Three protons and three neutrons in the 0d5/2 shell with pairing and a quadrupole force: bounds on the lowest I = 4, T = 0 level

Three protons and three neutrons occupy one j = 5/2 orbit, a finite basis of 12 states, as in the simplest model of ²²Na on a ¹⁶O core. In MeV,
H = −3 n₀ − 0.66 n₁ − 0.1 n₂ + 0.41 n₃ + 0.5 n₄ − 0.36 n₅,
where n_J counts the pairs of angular momentum J = 0, …, 5 (isospin 1 for even J, 0 for odd). The pair energies are those of a quadrupole–quadrupole attraction, rounded, with a further 2 MeV of attraction for J = 0. Bound E, the lowest of the two levels with total spin I = 4 and isospin T = 0.

Bounds are rounded outwards (lower ones down, upper ones up), and the certificate's collected terms down. Gaps and percentages come from the printed numbers.

⟨H⟩ depends only on the mean n_J ≥ 0, so minimizing it under any conditions that every state obeys bounds E from below. There are 6·5/2 = 15 pairs, so E ≥ 15·(−3) = −45. Written as a sum over pairs, T² fixes Y = n₀ + n₂ + n₄ at T(T + 1)/2 + 3·6·4/8 = 9. Likewise I² fixes X = 2 n₁ + 6 n₂ + 12 n₃ + 20 n₄ + 30 n₅ at I(I + 1) + 6·4·j(j + 1) = 20 + 210 = 230. These sum rules give −20.41, at n₀ = 13/2, n₄ = 5/2 and n₅ = 6.

The square of the rank-k multipole operator (k = 2, …, 5) can't be negative. Recoupled into pairs, it is G_k = 6 + 2 Σ R_k(J) n_J ≥ 0, with R_k(J) = −6(−1)^J{5/2 5/2 J; 5/2 5/2 k} (a 6j symbol). The isovector one (k ≥ 1) is G′_k = 18 + 2 (Σ_(J even) − 3 Σ_(J odd)) R_k(J) n_J ≥ 0. The SO(5) quasi-spin Casimir gives n₀ = [(6 − v)(12 − v)/4 + t(t + 1)]/6 at seniority v and reduced isospin t. State counting allows (v, t) = (4, 1) and (6, 0), with n₀ = 1 and 0, so n₀ ≤ 1.

Of these 10 inequalities the minimum violates five. Each step imposes the violated one that raises the bound most. Only the closest runners-up are named.
1. Imposing n₀ ≤ 1 gives E ≥ −5.88, at n₀ = 1, n₂ = 55/7, n₄ = 1/7 and n₅ = 6. In its place, G₅ (which was −7.1) would give −12.57, G′₁ (which was −20) would give −13.23 and G₃ (which was −7.8) would give −14.62.
2. G′₁ = 18 − (70 n₀ − 186 n₁ + 46 n₂ − 66 n₃ − 10 n₄ + 150 n₅)/35 is −20 there. Imposing G′₁ ≥ 0 gives E ≥ −4.47, at n₀ = 1, n₁ = 25/16, n₂ = 265/56, n₄ = 183/56 and n₅ = 71/16. In its place, G₅ (which was −1.6) would give −5.36.
Now all 10 hold. For a certificate, subtract the conditions with rounded multipliers, collect terms, and give all 15 pairs the lowest coefficient:
H ≥ H − 2.643 (1 − n₀) − 0.07031 G′₁ − 0.8868 (Y − 9) − 0.03482 (X − 230)
≥ 12.0812 − 1.1032 n₀ − 1.1033 n₁ − 1.1034 n₂ − 0.1405 n₃ − 1.1033 n₄ − 1.1033 n₅
≥ 12.0812 − 15·1.1034 ≥ −4.47.
Leaving out one group at a time, the linear program falls to −8.20 without seniority and to −5.36 without the G′_k, and can spare the even-rank G_k or the odd-rank G_k.

Trial states in this sector bound E from above. The best I = 4, T = 0 vector in 24 determinants (20 ms), with n_J ≈ 1.00, 0.91, 4.18, 1.44, 3.82, 3.65, gives E ≤ −2.83. (A state of greatest G₂ does as well, to two decimals.) The best vector's excess of 1.64 MeV over −4.47 comes from the certificate's terms (multiplier times value in the unrounded state), led by 0.9629·1.44 for n₃ (85%) and 0.07031·3.54 for G′₁ (15%).

For O of the form a†a†a† (T1) or a†a†a (T2), the three-body terms of O†O + OO† ≥ 0 cancel, which leaves 25 matrix conditions on the n_J, of size ≤ 6. Step 2 violates 14, above all T2 at rank 3/2 and isospin 3/2. That one implies 45 n₀ + 30 n₁ + 19 n₂ + 136 n₃ + 41 n₄ − 121 n₅ ≥ 0, where step 2 has −221, and this cut alone gives −3.39. With all 25, a minimum (uncertified) has n_J ≈ 1.00, 1.39, 3.88, 0.93, 4.12, 3.68.
conditions | E ≥ | gap | time
sum rules | −20.41 | 689% | <1 ms
linear program | −4.47 | 64% | <1 ms
+ T1 | −3.70 | 34% | 10 ms
+ T2 | −3.20 | 15% | 30 ms
Gaps to the upper bound are shares of the 2.55 MeV of binding below −0.28, the mean energy of all T = 0 states. So −3.20 ≤ E ≤ −2.83 MeV, with the lower bound from the T2 row, whose own certificate isn't printed.

Nearby spins have these numbers of levels, two lower bounds and upper bound.
I | levels | linear program | + T1, T2 | E ≤
1 | 3 | −6.86 | −5.18 | −4.11
2 | 1 | −4.96 | −3.70 | −1.63
3 | 5 | −6.51 | −5.20 | −4.08
4 | 2 | −4.47 | −3.20 | −2.83
5 | 3 | −5.89 | −4.61 | −4.02
6 | 2 | −3.71 | −2.40 | −0.47
7 | 2 | −3.22 | −1.79 | −1.67
9 | 1 | 1.05 | 2.20 | 2.21
The lowest T = 0 level lies at or below −4.11. Run on all 8 possible spins, the linear program leaves I ≤ 5 for it, the least bound among the rest being −3.71 at I = 6. Adding T1 and T2 leaves I = 1, 3 or 5, the least bound among the rest being −3.70 at I = 2.